# Finding the square that refutes an approximate density matrix: the π electrons of the cation C=[NH+]BC with its C1–N–B–C4 dihedral at 180°

The cation C₂H₇BN⁺ (SMILES C=[NH+]BC, with its heavy atoms numbered from the left), turned about its N–B bond so that the dihedral C1–N–B–C4 is 180° (from 69°). Bond lengths in Å: C1–N 1.27. We keep 2 electrons in 3 delocalized RHF/6-31G orbitals, named by their main parts, and freeze the other 28. Filled in the mean field: 1 = p(C1) + p(N). Empty: 2 = p(C1) − p(N) − p(B), 3 = p(C1) − p(N) + p(B).

H = Σ h_pq E_pq + ½ Σ (pq|rs) (E_pq E_rs − δ_qr E_ps), where E_pq = a†_p↑ a_q↑ + a†_p↓ a_q↓. It is defined by these rounded integrals, in millihartree, with h_pq = h_qp and (pq|rs) = (qp|rs) = (rs|pq). Any others are zero.
h11 = −1297, h22 = −825, h33 = −626, h12 = 40, h13 = 94, h23 = −131
(11|11) = 529, (11|22) = 396, (11|33) = 369, (22|22) = 412, (22|33) = 342, (33|33) = 400
(12|12) = 88, (13|13) = 67, (23|23) = 111
(11|12) = −40, (11|13) = −94, (11|23) = 92, (22|12) = 41, (22|23) = 67, (33|12) = −47, (33|13) = −28, (33|23) = −32
(12|13) = 54, (12|23) = 45, (13|23) = −23

Proved bounds are rounded outwards. Means, estimates and other approximate numbers below are rounded one at a time, so a list of them can miss its exact total in the last digit, and one that shows as zero may just be small.

Several common approximations to the lowest energy E of 2 electrons aren't the energy of any state, so they can fall below E. When one does, its one- and two-electron density matrices must give a negative mean to some operator that is really nonnegative. The aim is to find a simple one, a square |A|² = A†A, since the same squares are what a rigorous lower bound would need.

## A trial state

H is small enough to diagonalize numerically, so we use the ground state and its energy to choose a short trial state, allowing up to six configurations and 20 determinants in all. For an upper bound, mix these configurations, where |0↑↓⟩ means a†_2↑ a†_3↓ acting on the vacuum, and so on:
φ1 = |200⟩
φ2 = |020⟩
φ3 = |0↑↓⟩ − |0↓↑⟩
φ4 = |002⟩
φ5 = |↑↓0⟩ − |↓↑0⟩
The determinant |200⟩ has the energy −2·1297 + 529 = −2065. By the Slater–Condon rules, the lower triangle of ⟨φi|H + 2065|φj⟩ is
φ1: 0
φ2: 88, 827
φ3: 108, −128, 2134
φ4: 67, 111, −326, 1213
φ5: 0, 162, 278, −46, 854
Take ψ = 100 φ1 − 11 φ2 − 7 φ3 − 6 φ4 + 4 φ5. Then ⟨ψ|H + 2065|ψ⟩ = −223295 and ⟨ψ|ψ⟩ = 10287, so E ≤ −2065 − 223295/10287 ≤ −2086.7.

## Three approximations

For each excited configuration φk, let v be its matrix element with φ1, d its diagonal element in the matrix above, and s = ⟨φk|φk⟩. Second-order (Epstein–Nesbet) perturbation theory gives it the amplitude −v/d and lowers the energy by v²/d. Treating the excitations as independent solves each 2 × 2 problem with φ1 exactly, which lowers the energy by √((d/2s)² + v²/s) − d/2s. The coupled electron pair approximation CEPA(0) keeps the couplings between the excitations, and solves Σ_l K_kl t_l = −v_k, with K the excited configurations' block of the matrix above. Each excitation then lowers the energy by −v t. We confine all three methods to these configurations, which we picked from the single and double excitations of φ1 in the ground state.

| configuration | v | d | s | second order | independent | CEPA(0) t | −v t |
| --- | --- | --- | --- | --- | --- | --- | --- |
| φ2 | 88 | 827 | 1 | 9.36 | 9.26 | −0.1176 | 10.35 |
| φ3 | 108 | 2134 | 2 | 5.47 | 5.44 | −0.0728 | 7.86 |
| φ4 | 67 | 1213 | 1 | 3.70 | 3.69 | −0.0624 | 4.18 |
| φ5 | 0 | 854 | 2 | 0.00 | 0.00 | 0.043 | 0.00 |

The energies are about −2083.5 from second-order perturbation theory, −2083.4 from independent excitations and −2087.4 from CEPA(0). Diagonalizing gives E ≈ −2086.9 (computed, not proved), so one of them is too low. Consider CEPA(0).

## Its density matrices

The linear equations make ⟨u|H − E₁|u⟩ stationary, for u = φ1 + Σ t φ and E₁ the energy of φ1, and its value is then Σ v t. So the method's energy is Σ w ⟨u|H|u⟩ for these unnormalized vectors u and weights w, with the amplitudes rounded:
u1 = φ1 − 0.118 φ2 − 0.073 φ3 − 0.062 φ4 + 0.043 φ5, with w = 1
u2 = φ1, with w = −0.032124
The last weight makes Σ w ⟨u|u⟩ = 1. With these rounded amplitudes, taking the means of all one- and two-electron operators by the same rule gives the energy −2087.4 and the occupations (1.939, 0.042, 0.018), after rounding. Only φ1 has a negative weight. So a square can be negative only if it is smaller on u1 than on φ1, for their lengths.

## The search

Let P_pp = a_p↓ a_p↑ and P_pq = a_q↓ a_p↑ + a_p↓ a_q↑ remove singlet pairs, let R_pq = (√2 a_q↑ a_p↑, a_q↓ a_p↑ + a_q↑ a_p↓, √2 a_q↓ a_p↓) remove a triplet pair, and let S_pq = ½ a_p† σ a_q, with σ the Pauli matrices. Write P12 for P_pq with p = 1 and q = 2, and so on, and sum a vector's square over its components. Squares of the P and R make up the D condition, those of their adjoints the Q condition, and those of the E and S the G condition. In each of the six types P, R, P†, R†, E and S, start from an operator A that annihilates φ1, and an operator B that takes φ1, or another configuration, to the same place as A takes an excited configuration. The mean of |A + cB|² is least at c = −⟨A†B⟩/⟨B†B⟩, where it is ⟨A†A⟩ − ⟨A†B⟩²/⟨B†B⟩. To find such pairs, compute these means for every A that annihilates φ1 and every B of its type that doesn't, apart from the E_pp and S_pp.

Of the 20 pairs with |⟨A†B⟩| > 0.02 and ⟨B†B⟩ > 0.1, the table has the eight with the largest ⟨A†B⟩²/⟨B†B⟩, taking at most two of each type.

| A | B | ⟨A†A⟩ | ⟨A†B⟩ | ⟨B†B⟩ | least mean |
| --- | --- | --- | --- | --- | --- |
| P22 | P11 | 0.0139 | −0.1180 | 0.9679 | −0.0005 |
| P23 | P11 | 0.0213 | −0.1460 | 0.9679 | −0.0007 |
| P11† | P22† | 0.0284 | −0.1180 | 0.9717 | 0.0141 |
| P11† | P23† | 0.02843 | −0.14600 | 1.96077 | 0.0176 |
| R13† | R23† | 0.1266 | −0.2276 | 5.8183 | 0.1177 |
| E12 | E21 | 0.0459 | −0.2360 | 1.9431 | 0.0172 |
| E12 | E31 | 0.0459 | −0.1460 | 1.9394 | 0.0349 |
| S12 | S21 | 0.0289 | 0.1770 | 1.4518 | 0.0073 |

An operator can take part in several excitations, and then it needs a partner for each. So in each type, take up to ten operators from the leading pairs, and try every set of two to four of them that has an A and a B and is connected by means above 0.02 in size. The best set is the one whose matrix of means ⟨X†Y⟩ has the lowest eigenvalue, after a penalty for each extra operator. Of the 65 sets tried, here is the best in each type, unless it has only two operators, with the lower triangle of its matrix of means.

For removing a singlet pair:
P22: 0.0139
P23: 0.0172, 0.0213
P11: −0.1180, −0.1460, 0.9679
Before rounding, its lowest eigenvalue is about −0.0011.

For adding a singlet pair:
P11†: 0.0284
P22†: −0.1180, 0.9717
P33†: −0.0620, 0.0073, 0.9855
P23†: −0.1460, −0.0091, −0.0172, 1.9608
Before rounding, its lowest eigenvalue is about −0.0009.

For moving an electron:
E13: 0.0183
E21: −0.1460, 1.9431
E31: −0.1240, 0.0000, 1.9394
Before rounding, its lowest eigenvalue is about −0.0005.

For moving an electron with a spin matrix:
S12: 0.0289
S13: 0.0197, 0.0138
S21: 0.1770, 0.1095, 1.4518
S31: 0.1095, 0.0930, 0.0000, 1.4546
Before rounding, its lowest eigenvalue is about −0.0013.

## A negative square

Among the best sets of each type, the most negative eigenvalue is about −0.0013, and comes from moving an electron with a spin matrix. Rounding its eigenvector gives the square
|S12 + 0.68 S13 − 0.17 S21 − 0.12 S31|²
Its matrix elements ⟨u|·|u⟩ in u1 and u2 are about 0.000083 and 0.064950. With their weights these add up to about −0.00200, and exact arithmetic confirms that the sum is negative. In ψ, which is a real state, the same square has the mean 0.00038.

## Result

So it is proved that no state, pure or mixed, has these density matrices: they break the G condition. The lowest eigenvalues of the whole D, Q and G matrices, in these operators, are about −0.0015, −0.0010 and −0.0020. Imposing all three conditions and minimizing gives a lower bound of about −2086.9 (computed, not proved), which rules out the approximate energy too, by 0.5.

# The same method for one C–C π bond and two lone pairs of the molecule C=C(O)N=N

The molecule C₂H₄N₂O (SMILES C=C(O)N=N, with its heavy atoms numbered from the left). Bond lengths in Å: C1–C2 1.34. We keep 6 electrons in 4 delocalized RHF/6-31G orbitals, named by their main parts, and freeze the other 32. Filled in the mean field: 1 = sp(O), 2 = p(O) + π(C1–C2), 3 = p(O) − π(C1–C2). Empty: 4 = π*(C1–C2).

H = Σ h_pq E_pq + ½ Σ (pq|rs) (E_pq E_rs − δ_qr E_ps), where E_pq = a†_p↑ a_q↑ + a†_p↓ a_q↓. It is defined by these rounded integrals, in millihartree, with h_pq = h_qp and (pq|rs) = (qp|rs) = (rs|pq). Any others are zero.
h11 = −3464, h22 = −2956, h33 = −2095, h44 = −1719, h12 = 4, h13 = −5, h14 = −2, h23 = −446, h24 = −115, h34 = −314
(11|11) = 890, (11|22) = 601, (11|33) = 349, (11|44) = 294, (22|22) = 579, (22|33) = 376, (22|44) = 354, (33|33) = 400, (33|44) = 420, (44|44) = 488
(12|12) = 64, (13|13) = 23, (14|14) = 7, (23|23) = 111, (24|24) = 52, (34|34) = 117
(11|12) = −2, (11|13) = 3, (11|14) = 2, (11|23) = 184, (11|24) = 71, (11|34) = 95, (22|12) = −2, (22|13) = 1, (22|23) = 130, (22|24) = 31, (22|34) = 97, (33|12) = 1, (33|13) = −1, (33|23) = −15, (33|34) = −8, (44|12) = 1, (44|13) = −1, (44|14) = −1, (44|23) = −61, (44|24) = −39, (44|34) = 3
(12|13) = 38, (12|14) = 20, (12|23) = −1, (12|24) = −1, (13|14) = 13, (13|23) = 2, (13|34) = 1, (14|23) = 1, (14|24) = 1, (14|34) = −1, (23|24) = 50, (23|34) = 37, (24|34) = −37

Several common approximations to the lowest energy E of 6 electrons aren't the energy of any state, so they can fall below E.

## A trial state

H is small enough to diagonalize numerically, so we use the ground state and its energy to choose a short trial state, allowing up to six configurations and 20 determinants in all. For an upper bound, mix these configurations, where |2↑↓2⟩ means a†_1↑ a†_1↓ a†_2↑ a†_3↓ a†_4↑ a†_4↓ acting on the vacuum, and so on:
φ1 = |2220⟩
φ2 = |2202⟩
φ3 = |2↑↓2⟩ − |2↓↑2⟩
φ4 = |2022⟩
The determinant |2220⟩ has the energy −2·3464 − 2·2956 − 2·2095 + 890 + 579 + 400 + 4·601 + 4·349 + 4·376 − 2·64 − 2·23 − 2·111 = −10253. By the Slater–Condon rules, the lower triangle of ⟨φi|H + 10253|φj⟩ is
φ1: 0
φ2: 117, 682
φ3: 74, −142, 2110
φ4: 52, 111, −432, 1433
Take ψ = 100 φ1 − 17 φ2 − 5 φ3 − 4 φ4. Then ⟨ψ|H + 10253|ψ⟩ = −266948 and ⟨ψ|ψ⟩ = 10355, so E ≤ −10253 − 266948/10355 ≤ −10278.7.

## Three approximations

| configuration | v | d | s | second order | independent | CEPA(0) t | −v t |
| --- | --- | --- | --- | --- | --- | --- | --- |
| φ2 | 117 | 682 | 1 | 20.1 | 19.5 | −0.177 | 20.7 |
| φ3 | 74 | 2110 | 2 | 2.6 | 2.6 | −0.055 | 4.1 |
| φ4 | 52 | 1433 | 1 | 1.9 | 1.9 | −0.039 | 2.0 |

The energies are about −10277.6 from second-order perturbation theory, −10277.0 from independent excitations and −10279.8 from CEPA(0). Diagonalizing gives E ≈ −10278.9 (computed, not proved), so one of them is too low. Consider CEPA(0).

## Its density matrices

The linear equations make ⟨u|H − E₁|u⟩ stationary, for u = φ1 + Σ t φ and E₁ the energy of φ1, and its value is then Σ v t. So the method's energy is Σ w ⟨u|H|u⟩ for these unnormalized vectors u and weights w, with the amplitudes rounded:
u1 = φ1 − 0.177 φ2 − 0.055 φ3 − 0.039 φ4, with w = 1
u2 = φ1, with w = −0.0389
With these rounded amplitudes, taking the means of all one- and two-electron operators by the same rule gives the energy −10279.8 and the occupations (2.000, 1.991, 1.931, 0.078), after rounding. Only φ1 has a negative weight. So a square can be negative only if it is smaller on u1 than on φ1, for their lengths.

## The search

Of the 14 pairs with |⟨A†B⟩| > 0.02 and ⟨B†B⟩ > 0.1, the table has the eight with the largest ⟨A†B⟩²/⟨B†B⟩, taking at most two of each type.

| A | B | ⟨A†A⟩ | ⟨A†B⟩ | ⟨B†B⟩ | least mean |
| --- | --- | --- | --- | --- | --- |
| P44 | P23 | 0.0389 | 0.1100 | 1.9343 | 0.0326 |
| P44 | P33 | 0.0389 | −0.1770 | 0.9626 | 0.0064 |
| P23† | P44† | 0.0121 | 0.1100 | 0.9611 | −0.0005 |
| P33† | P44† | 0.0313 | −0.1770 | 0.9611 | −0.0013 |
| E24 | E43 | 0.0091 | 0.1100 | 1.9222 | 0.0028 |
| E34 | E43 | 0.0687 | −0.3540 | 1.9222 | 0.0035 |
| S24 | S43 | 0.0068 | −0.0825 | 1.4417 | 0.0021 |
| S34 | S43 | 0.0515 | 0.2655 | 1.4417 | 0.0026 |

Of the 32 sets tried, here is the best in each type, unless it has only two operators, with the lower triangle of its matrix of means.

For removing a singlet pair:
P44: 0.0389
P22: −0.0390, 0.9924
P33: −0.1770, 0.0069, 0.9626
P23: 0.1100, 0.0195, 0.0043, 1.9343
Before rounding, its lowest eigenvalue is about −0.0015.

For adding a singlet pair:
P33†: 0.0313
P23†: −0.0195, 0.0121
P44†: −0.1770, 0.1100, 0.9611
Before rounding, its lowest eigenvalue is about −0.0017.

For moving an electron:
E34: 0.0687
E42: 0.1100, 1.9222
E43: −0.3540, 0.0000, 1.9222
Before rounding, its lowest eigenvalue is about −0.0027.

For moving an electron with a spin matrix:
S34: 0.0515
S42: −0.0825, 1.4417
S43: 0.2655, 0.0000, 1.4417
Before rounding, its lowest eigenvalue is about −0.0020.

## A negative square

Among the best sets of each type, the most negative eigenvalue is about −0.0027, and comes from moving an electron. Rounding its eigenvector gives the square
|E34 − 0.06 E42 + 0.18 E43|²
Its matrix elements ⟨u|·|u⟩ in u1 and u2 are about 0.00007 and 0.07200. With their weights these add up to about −0.00273, and exact arithmetic confirms that the sum is negative. In ψ, which is a real state, the same square has the mean 0.00039.

## Result

So it is proved that no state, pure or mixed, has these density matrices: they break the G condition. The lowest eigenvalues of the whole D, Q and G matrices, in these operators, are about −0.0015, −0.0017 and −0.0030. Imposing all three conditions and minimizing gives a lower bound of about −10278.9 (computed, not proved), which rules out the approximate energy too, by 0.9.

# The same method for one C=Se bond and one lone pair of selenoformaldehyde

Selenoformaldehyde (CH₂Se, SMILES C=[Se]). Bond lengths in Å: C–Se 1.74. We keep 6 electrons in 5 delocalized RHF/def2-SVP orbitals, named by their main parts, and freeze the other 36. Filled in the mean field: 1 = σ(C–Se) + s(Se), 2 = σ(C–Se) − s(Se), 3 = π(C–Se). Empty: 4 = π*(C–Se), 5 = σ*(C–Se).

H = Σ h_pq E_pq + ½ Σ (pq|rs) (E_pq E_rs − δ_qr E_ps), where E_pq = a†_p↑ a_q↑ + a†_p↓ a_q↓. It is defined by these rounded integrals, in units of 5 millihartree, with h_pq = h_qp and (pq|rs) = (qp|rs) = (rs|pq). Any others are zero.
h11 = −594, h22 = −489, h33 = −440, h44 = −401, h55 = −392, h12 = −29, h15 = 21, h25 = −27, h34 = 6
(11|11) = 104, (11|22) = 86, (11|33) = 82, (11|44) = 79, (11|55) = 95, (22|22) = 89, (22|33) = 71, (22|44) = 71, (22|55) = 83, (33|33) = 76, (33|44) = 76, (33|55) = 77, (44|44) = 86, (44|55) = 81, (55|55) = 95
(12|12) = 22, (13|13) = 13, (14|14) = 6, (15|15) = 15, (23|23) = 5, (24|24) = 7, (25|25) = 17, (34|34) = 23, (35|35) = 4, (45|45) = 6
(11|12) = 14, (11|15) = −6, (11|25) = 10, (11|34) = −1, (22|12) = −2, (22|15) = 1, (22|25) = −1, (22|34) = −6, (33|12) = 8, (33|15) = −2, (33|25) = 8, (33|34) = 3, (44|12) = 11, (44|15) = 5, (44|25) = 13, (44|34) = 13, (55|12) = 15, (55|15) = 3, (55|25) = 13, (55|34) = 6
(12|15) = 6, (12|25) = 16, (12|34) = 15, (13|14) = −4, (13|24) = 7, (13|35) = −2, (13|45) = 6, (14|23) = 5, (14|24) = −2, (14|35) = 4, (14|45) = 1, (15|25) = 7, (15|34) = 12, (23|24) = −2, (23|35) = 2, (23|45) = 2, (24|35) = 1, (24|45) = 3, (25|34) = 14

Several common approximations to the lowest energy E of 6 electrons aren't the energy of any state, so they can fall below E.

## A trial state

H is small enough to diagonalize numerically, so we use the ground state and its energy to choose a short trial state, allowing up to six configurations and 20 determinants in all. For an upper bound, mix these configurations, where |2↑↑↓↓⟩ means a†_1↑ a†_1↓ a†_2↑ a†_3↑ a†_4↓ a†_5↓ acting on the vacuum, and so on:
φ1 = |22200⟩
φ2 = |22020⟩
φ3 = |2↑↑↓↓⟩ − |2↑↓↑↓⟩ − |2↓↑↓↑⟩ + |2↓↓↑↑⟩
φ4 = |↑2↑↓↓⟩ − 2|↑2↓↑↓⟩ + |↑2↓↓↑⟩ + |↓2↑↑↓⟩ − 2|↓2↑↓↑⟩ + |↓2↓↑↑⟩
φ5 = |20202⟩
φ6 = |02202⟩
The determinant |22200⟩ has the energy −2·594 − 2·489 − 2·440 + 104 + 89 + 76 + 4·86 + 4·82 + 4·71 − 2·22 − 2·13 − 2·5 = −1901. By the Slater–Condon rules, the lower triangle of ⟨φi|H + 1901|φj⟩ is
φ1: 0
φ2: 23, 86
φ3: 54, 52, 844
φ4: 72, 36, −18, 3174
φ5: 17, 0, 52, 0, 276
φ6: 15, 0, 0, 36, 22, 391
Take ψ = 100 φ1 − 21 φ2 − 5 φ3 − 2 φ4 − 5 φ5 − 3 φ6. Then ⟨ψ|H + 1901|ψ⟩ = −105983 and ⟨ψ|ψ⟩ = 10623, so E ≤ −1901 − 105983/10623 ≤ −1910.97.

## Three approximations

| configuration | v | d | s | second order | independent | CEPA(0) t | −v t |
| --- | --- | --- | --- | --- | --- | --- | --- |
| φ2 | 23 | 86 | 1 | 6.151 | 5.765 | −0.2306 | 5.304 |
| φ3 | 54 | 844 | 4 | 3.455 | 3.400 | −0.04712 | 2.544 |
| φ4 | 72 | 3174 | 12 | 1.633 | 1.623 | −0.019954 | 1.437 |
| φ5 | 17 | 276 | 1 | 1.047 | 1.043 | −0.05003 | 0.851 |
| φ6 | 15 | 391 | 1 | 0.575 | 0.575 | −0.0337 | 0.506 |

The energies are about −1913.86 from second-order perturbation theory, −1913.41 from independent excitations and −1911.64 from CEPA(0). Diagonalizing gives E ≈ −1912.10 (computed, not proved), so two of them are too low. Consider second-order perturbation theory.

## Its density matrices

For u = φ1 + t φk, and E₁ the energy of φ1, ⟨u|H − E₁|u⟩ is 2tv + t²d, which is −v²/d at t = −v/d. So the method's energy is Σ w ⟨u|H|u⟩ for these unnormalized vectors u and weights w, with the amplitudes rounded:
u1 = φ1 − 0.267 φ2, with w = 1
u2 = φ1 − 0.064 φ3, with w = 1
u3 = φ1 − 0.023 φ4, with w = 1
u4 = φ1 − 0.062 φ5, with w = 1
u5 = φ1 − 0.038 φ6, with w = 1
u6 = φ1, with w = −4.099309
With these rounded amplitudes, taking the means of all one- and two-electron operators by the same rule gives the energy −1913.86 and the occupations (1.991, 1.976, 1.835, 0.165, 0.033), after rounding. Only φ1 has a negative weight. So a square can be negative only if it is smaller on the other vectors, taken together, than on φ1, for their lengths.

## The search

Of the 32 pairs with |⟨A†B⟩| > 0.02 and ⟨B†B⟩ > 0.1, the table has the eight with the largest ⟨A†B⟩²/⟨B†B⟩, taking at most two of each type.

| A | B | ⟨A†A⟩ | ⟨A†B⟩ | ⟨B†B⟩ | least mean |
| --- | --- | --- | --- | --- | --- |
| P44 | P33 | 0.0713 | −0.2670 | 0.9060 | −0.0074 |
| R45 | R23 | 0.02775 | 0.38400 | 5.45643 | 0.0007 |
| P13† | P45† | 0.00952 | −0.13800 | 1.81910 | −0.0009 |
| P33† | P44† | 0.0713 | −0.2670 | 0.9060 | −0.0074 |
| R23† | R45† | 0.02458 | 0.38400 | 5.43190 | −0.0026 |
| E25 | E43 | 0.04046 | −0.25600 | 1.85425 | 0.0051 |
| E34 | E43 | 0.1849 | −0.5340 | 1.8542 | 0.0311 |
| S34 | S43 | 0.10773 | 0.40050 | 1.35976 | −0.0102 |

Of the 57 sets tried, here is the best in each type, unless it has only two operators, with the lower triangle of its matrix of means.

For removing a triplet pair:
R45: 0.0278
R13: 0.1380, 5.4795
R23: 0.3840, 0.0000, 5.4564
Before rounding, its lowest eigenvalue is about −0.0027.

For adding a singlet pair:
P13†: 0.0095
P23†: 0.0000, 0.0082
P45†: −0.1380, −0.1280, 1.8191
Before rounding, its lowest eigenvalue is about −0.0105.

For adding a triplet pair:
R13†: 0.0032
R23†: 0.0000, 0.0246
R45†: 0.1380, 0.3840, 5.4319
Before rounding, its lowest eigenvalue is about −0.0112.

For moving an electron:
E25: 0.0405
E34: 0.0000, 0.1849
E43: −0.2560, −0.5340, 1.8542
E52: −0.1240, −0.2560, 0.0000, 1.9831
Before rounding, its lowest eigenvalue is about −0.0834.

## A negative square

Among the best sets of each type, the most negative eigenvalue is about −0.0834, and comes from moving an electron. Rounding its eigenvector gives the square
|E25 + 0.96 E34 + 0.4 E43 + 0.18 E52|²
Its matrix elements ⟨u|·|u⟩ in u1, u2, u3, u4, u5 and u6 are about 0.11071, 0.16080, 0.39530, 0.34908, 0.38526 and 0.38480. With their weights these add up to about −0.17626, and exact arithmetic confirms that the sum is negative. In ψ, which is a real state, the same square has the mean 0.04227.

## Result

So it is proved that no state, pure or mixed, has these density matrices: they break the G condition. The lowest eigenvalues of the whole D, Q and G matrices, in these operators, are about −0.0068, −0.0112 and −0.1040. Imposing all three conditions and minimizing gives a lower bound of about −1912.68 (computed, not proved), which rules out the approximate energy too, by 1.18.